Ground state of a quantum tree with six Dirichlet ends

The wires are AB, AC, BD, DE, DF, DG, FH, FI, IJ, AO, BO, CO, CO, DO, IO of length 1. On each, the Hamiltonian is −d²/dx². At an end marked O, ψ = 0. At the vertices A to J, ψ is continuous and its outgoing slopes add up to zero. Bound the lowest level λ₁.

Bounds are rounded outwards (lower ones down, upper ones up), and the tabulated energies are rounded up. Gaps come from the printed bounds.

The total length is 15, and cutting DE, DG, FH or IJ would isolate a part from O, so rearrangement onto an interval with one free end gives λ₁ ≥ π²/900 ≥ 0.0109.

The torsion function w solves −w″ = 1. Its vertex values, named after the vertices, obey Σ(own − neighbour's)/ℓ = Σℓ/2, summed over a vertex's wires, of lengths ℓ:

6A − 2B − 2C = 3
−2A + 6B − 2D = 3
−2A + 6C = 3
−2B + 10D − 2E − 2F − 2G = 5
−2D + 2E = 1
−2D + 6F − 2H − 2I = 3
−2D + 2G = 1
−2F + 2H = 1
−2F + 6I − 2J = 3
−2I + 2J = 1

So (A, B, C, D, E, F, G, H, I, J) = (126, 172, 83, 267, 308, 342, 308, 383, 253, 294)/82.

wire | ℓ | w, with x from the first end | maximum | ∫w | ∫w²
AB | 1 | 63/41 + 87x/82 − x²/2 | 86/41 at B | 1.9004 | 3.64
AC | 1 | 63/41 − x/41 − x²/2 | 63/41 at A | 1.3577 | 1.87
BD | 1 | 86/41 + 68x/41 − x²/2 | 3.256 at D | 2.7602 | 7.73
DE | 1 | 267/82 + x − x²/2 | 154/41 at E | 3.5894 | 12.91
DF | 1 | 267/82 + 58x/41 − x²/2 | 171/41 at F | 3.7967 | 14.49
DG | 1 | 267/82 + x − x²/2 | 154/41 at G | 3.5894 | 12.91
FH | 1 | 171/41 + x − x²/2 | 4.671 at H | 4.5041 | 20.31
FI | 1 | 171/41 − 24x/41 − x²/2 | 171/41 at F | 3.7114 | 13.87
IJ | 1 | 253/82 + x − x²/2 | 147/41 at J | 3.4187 | 11.71
AO | 1 | 63/41 − 85x/82 − x²/2 | 63/41 at A | 0.8516 | 0.92
BO | 1 | 86/41 − 131x/82 − x²/2 | 86/41 at B | 1.1321 | 1.65
CO | 1 | 83/82 − 21x/41 − x²/2 | 1.012 at C | 0.5894 | 0.43
CO | 1 | 83/82 − 21x/41 − x²/2 | 1.012 at C | 0.5894 | 0.43
DO | 1 | 267/82 − 113x/41 − x²/2 | 3.256 at D | 1.7114 | 3.81
IO | 1 | 253/82 − 106x/41 − x²/2 | 3.085 at I | 1.6260 | 3.44

For a positive function, the least value of −w″/w is a lower bound (Barta), so λ₁ ≥ 1/max w ≥ 0.2140. As a trial state, w gives λ₁ ≤ ∫w/∫w² ≈ 35.128/110.12, at most 0.3190.

Grounding one more vertex (ψ = 0 there) gives a lowest level of at most λ₂. The new torsion function peaks at 9/2 for A, 57/14 for B, 4.628 for C, 5/2 for D, 3.823 for E, 2.164 for F, 3.823 for G, 2.914 for H, 3.028 for I and 3.741 for J. With F grounded it has A = 72/55, B = 82/55, C = 103/110, D = 183/110, E = 119/55, G = 119/55, H = 1/2, I = 1, J = 3/2 and peaks at E and at G, so Barta gives λ₂ ≥ 0.462.

With more digits, the energy of w is 35.1280/110.124 ≈ 0.31899, and its variance is 15/110.124 − 0.31899² ≈ 0.03446. Temple's bound is 0.31899 − 0.03446/(0.462 − 0.31899), so λ₁ ≥ 0.0780, no better than Barta's 0.2140. Each further step solves −v″ = w and replaces w by v. The table gives its energy and variance, and Temple's bound both with λ₂ ≥ 0.462 and with λ₂ ≥ 0.731, which an exact count of levels proves.

step | upper | variance | lower, with 0.462 | with 0.731 | smaller gap/upper | time so far
1 | 0.3190 | 0.03446 | 0.0780 | 0.2353 | 26% | <1 ms
2 | 0.2979 | 0.00128 | 0.2900 | 0.2949 | 1.0% | 2 ms
3 | 0.296325 | 0.000107 | 0.29567 | 0.29607 | 0.086% | 4 ms
4 | 0.296171 | 1.15×10⁻⁵ | 0.296101 | 0.296144 | 0.0091% | 6 ms